A particle in a polyiamond of 37 triangles

·· ▲A ▼B ·· ·· ·· ·· ·· ·· ··
·· ▼C ▲D ▼E ▲F ▼G ▲H ·· ·· ··
·· ▲I ▼J ▲K ▼L ▲M ▼N ▲O ▼P ▲Q
▲R ·· ▲S ▼T ▲U ▼V ▲W ▼X ▲Y ▼Z
▼a ▲b ▼c ▲d ▼e ·· ▼f ▲g ·· ··
·· ▼h ▲i ▼j ▲k ·· ·· ·· ·· ··

These equilateral triangles of side 1 are joined along their common edges. Bound the lowest eigenvalue λ₁ of the continuum −∇² with hard walls. Which corners limit the accuracy?

Bounds are rounded outwards (lower ones down, upper ones up), and the tabulated levels μ are rounded down. Gaps come from the printed bounds.

The area is 37√3/4, so Faber–Krahn gives λ₁ ≥ 1.134. Along the three lattice directions, chord lengths ℓ are at most (5, 5, 4) in K, L and M; (5, 4, 4) in T, U and V; (5, 5, 3) in N. Each chord costs at least π²/ℓ², |∇ψ|² is 2/3 of the three squared derivatives' sum, and no triangle, listed or not, has a smaller Σ1/ℓ² than the first, so λ₁ ≥ (2π²/3)(1/25 + 1/25 + 1/16) ≥ 0.9376.

Crouzeix–Raviart functions are linear on each triangle and match only at edge midpoints. Their lowest level μ obeys μu = 16u − 4s, where s sums u over the other edges of an edge's two triangles. By Collatz–Wielandt, the largest s/u for any positive u on the 43 inner edges bounds μ from below:

edge | u | s | s/u ≤
AB | 2 | 6 | 3.000
AC | 6 | 2 + 18 = 20 | 3.334
CD | 18 | 6 + 24 + 34 = 64 | 3.556
DE | 24 | 18 + 34 + 32 = 84 | 3.500
DJ | 34 | 18 + 24 + 25 + 54 = 121 | 3.559
EF | 32 | 24 + 31 + 59 = 114 | 3.563
FG | 31 | 32 + 59 + 20 = 111 | 3.581
FL | 59 | 32 + 31 + 71 + 77 = 211 | 3.577
GH | 20 | 31 + 39 = 70 | 3.500
HN | 39 | 20 + 68 + 50 = 138 | 3.539
IJ | 25 | 34 + 54 = 88 | 3.520
JK | 54 | 34 + 25 + 71 + 63 = 193 | 3.575
KL | 71 | 59 + 54 + 63 + 77 = 253 | 3.564
KT | 63 | 54 + 71 + 41 + 60 = 226 | 3.588
LM | 77 | 59 + 71 + 68 + 77 = 275 | 3.572
MN | 68 | 39 + 77 + 77 + 50 = 243 | 3.574
MV | 77 | 77 + 68 + 68 + 63 = 276 | 3.585
NO | 50 | 39 + 68 + 29 + 43 = 179 | 3.580
OP | 29 | 50 + 43 + 10 = 103 | 3.552
OX | 43 | 50 + 29 + 47 + 28 = 154 | 3.582
PQ | 10 | 29 + 6 = 35 | 3.500
QZ | 6 | 10 + 10 = 20 | 3.334
Ra | 3 | 9 | 3.000
ST | 41 | 63 + 24 + 60 = 147 | 3.586
Sc | 24 | 41 + 19 + 24 = 84 | 3.500
TU | 60 | 63 + 41 + 68 + 43 = 215 | 3.584
UV | 68 | 77 + 60 + 43 + 63 = 243 | 3.574
Ue | 43 | 60 + 68 + 24 = 152 | 3.535
VW | 63 | 77 + 68 + 47 + 34 = 226 | 3.588
WX | 47 | 43 + 63 + 34 + 28 = 168 | 3.575
Wf | 34 | 63 + 47 + 10 = 120 | 3.530
XY | 28 | 43 + 47 + 10 = 100 | 3.572
YZ | 10 | 6 + 28 = 34 | 3.400
ab | 9 | 3 + 19 + 10 = 32 | 3.556
bc | 19 | 24 + 9 + 10 + 24 = 67 | 3.527
bh | 10 | 9 + 19 + 6 = 34 | 3.400
cd | 24 | 24 + 19 + 24 + 19 = 86 | 3.584
de | 24 | 43 + 24 + 19 = 86 | 3.584
dj | 19 | 24 + 24 + 10 + 9 = 67 | 3.527
fg | 10 | 34 | 3.400
hi | 6 | 10 + 10 = 20 | 3.334
ij | 10 | 19 + 6 + 9 = 34 | 3.400
jk | 9 | 19 + 10 = 29 | 3.223

So μ ≥ 16 − 4×226/63 = 104/63, from KT and VW. Liu's bound 1/λ₁ ≤ 1/μ + (0.1893h)² allows for what such functions miss on triangles of side h. With h = 1 it gives λ₁ ≥ 1.558. From above, take a continuous piecewise linear ψ with these values on the lattice with h = 1/2, where dots lie on the wall:

         ·   ·   ·
       ·   0   ·
     ·   0   ·   ·   ·   ·   ·
       ·   2   5   8   8   6   ·
         ·   6  11  14  14   9   ·   ·   ·
       ·   3   9  16  18  16  10   5   2   ·
     ·   ·   ·  12  17  17  14   9   5   2   ·
   ·   ·   ·   7  12  12  10   8   5   2   ·
 ·   0   ·   4   8   7   ·   4   ·   ·   ·
   ·   1   3   5   4   ·   ·   1   ·
     ·   1   3   3   ·       ·   ·   ·
       ·   1   1   1   ·
         ·   ·   ·   ·   ·

With Σψ² = 3655 and Σψψ′ = 9429 over neighbouring pairs, λ₁ ≤ 32(10965 − 9429)/(10965 + 9429) ≤ 2.411. On finer meshes, the same two methods give:

h | edges | μ | lower | upper | gap/upper | time
1/2 | 197 | 1.970 | 1.935 | 2.395 | 19% | 10 ms
1/4 | 838 | 2.075 | 2.065 | 2.237 | 7.7% | 30 ms
1/8 | 3452 | 2.118 | 2.115 | 2.183 | 3.1% | 60 ms
1/16 | 14008 | 2.1358 | 2.135 | 2.163 | 1.3% | 0.7 s (also bounding λ₂ to λ₅)

The finest mesh also proves λ₂ ≥ ρ = 3.94. For a normalized trial state u of energy Λ < ρ and a field σ with div σ = −Λu, let η² = ∫|σ − ∇u|². Lehmann–Goerisch gives 1/λ₁ ≤ 1/Λ + ρη²/(Λ²(ρ − Λ)).

degree | triangles | η² | lower | upper Λ | gap/upper | time
2 | 148 | 0.051 | 2.07 | 2.184 | 5.2% | 20 ms
4 | 148 | 0.013 | 2.128 | 2.157 | 1.3% | 20 ms
2 | 332, graded | 0.0068 | 2.139 | 2.1546 | 0.72% | 20 ms
4 | 516, graded | 6.1×10⁻⁵ | 2.14854 | 2.148681 | 0.0066% | 70 ms

At a corner of angle θ, ψ grows as r to the power 180°/θ. With degree 4 and no grading, the small triangles that touch singular corners hold these shares of η²:

corner shared by | angle | exponent | share
UVWef | 300° | 3/5 | 42.4%
IJKST | 300° | 3/5 | 34.8%
WXYfg | 300° | 3/5 | 12.1%
HNOP | 240° | 3/4 | 4.6%
RSabc | 300° | 3/5 | 2.0%
ABCDE | 300° | 3/5 | 1.8%
CDIJ | 240° | 3/4 | 1.3%
dejk | 240° | 3/4 | 0.5%
the other nine together | – | – | 0.1%

The rest of the mesh holds 0.4%.